Diffusion coefficient of a lattice gas whose particles have two internal states

Each site of an infinite chain is empty (0) or holds one particle, in state X or Y. Strings of adjacent sites change at these rates:
X0 ⇌ 0X: 1 both ways
Y0 ⇌ 0Y: 1 both ways
X0 ⇌ 0Y: 1/2 forward, 1/4 back
0X ⇌ Y0: 1/2 forward, 1/4 back
In equilibrium the sites are independent, and 0, X, Y have probabilities 1/4, 1/4, 1/2. Particles are conserved, so there is no gap: if nothing else is conserved, hydrodynamics predicts that a wave of small wave number k relaxes at the rate Dk². Bound the Green–Kubo coefficient D.

Bounds are rounded outwards (lower ones down, upper ones up). Percentages come from the printed bounds, and the one after “at least” is rounded down.

The density is 3/4, and the particle number's variance per site is χ = 3/16. By the Varadhan–Spohn formula, Dχ is the infimum of ΣPc(d + δG)². The sum is over the forward moves, of probability P, rate c and particle displacement d, and δG is the change in any weighted count G of local patterns. G = 0 gives Dχ ≤ (1/16) + (1/8) + (1/16)(1/2) + (1/16)(1/2) = 1/4, so D ≤ 4/3.

Upper bounds. Let N count a pattern, with * for any site. Scaling one count optimally removes b²/A, where b = ΣPc·d·δG and A = ΣPc·δG². For G = N(XY) − N(YX), the flux Pc splits by (d, δG) as (−1, −1): 3/256, (−1, 0): 1/64, (−1, 1): 1/256, (1, −2): 1/128, (1, −1): 13/256, (1, 0): 13/128, (1, 1): 11/256, (1, 2): 1/64. The distinct gains from a pattern of up to 3 sites that contains no 0, alone or less its mirror image:
G | b | A | D ≤
N(XY) | 1/128 | 5/64 | 1.330
N(XXY) | 1/512 | 43/2048 | 1.333
N(XYY) | 1/256 | 21/512 | 1.332
N(XY) − N(YX) | 1/64 | 13/64 | 1.327
N(XXY) − N(YXX) | 1/256 | 23/512 | 1.332
N(XYY) − N(YYX) | 1/128 | 3/32 | 1.330
Together, N(XY) − N(YX) and N(X*Y) − N(Y*X) have A = [[26,−12], [−12,27]]/128 and b = (1/64, 0). The weights −A⁻¹b = (−3/31, −4/93) remove b·A⁻¹b, and give D ≤ 1.326.

Lower bounds. Take other reversible rates a, of either sign, on the same moves, such that forward minus backward rates in a window equal h(window less its last site) − h(window less its first). Then ΣPa·δG = 0 for every G, and Cauchy–Schwarz gives Dχ ≥ (ΣPad)²/Σ(Pa²/c).
With each rule padded to 2 sites, take a = 7 for X0→0X, 9 for Y0→0Y, 4 for X0→0Y, −4 for 0X→Y0. Then h = 11[X] + 11[Y], where brackets test a pattern. So Dχ ≥ (33/16)²/(275/16), and D ≥ 33/25.

Optimizing over all patterns, or all such rates, within a window:
sites | independent choices of a | D ≥ | D ≤ | seconds
2 | 2 | 1.3200 | 1.3270 | <0.01
3 | 4 | 1.3200 | 1.3253 | 0.01
4 | 13 | 1.3219 | 1.3247 | 0.2
5 | 35 | 1.3220 | 1.3244 | 0.9
6 | 110 | 1.3228 | – | 0.6

So 1.3228 ≤ D ≤ 1.3244, a width of 0.12% of the upper bound. The uncorrelated estimate G = 0 is too high by at least 0.67%. With the same rates at other densities (a on 5 sites, G on 4):
density | bound from G = 0 | D ≥ | D ≤
1/4 | 1.334 | 1.328 | 1.331
1/2 | 1.334 | 1.324 | 1.328
9/10 | 1.334 | 1.320 | 1.324
27/28 | 1.334 | 1.320 | 1.323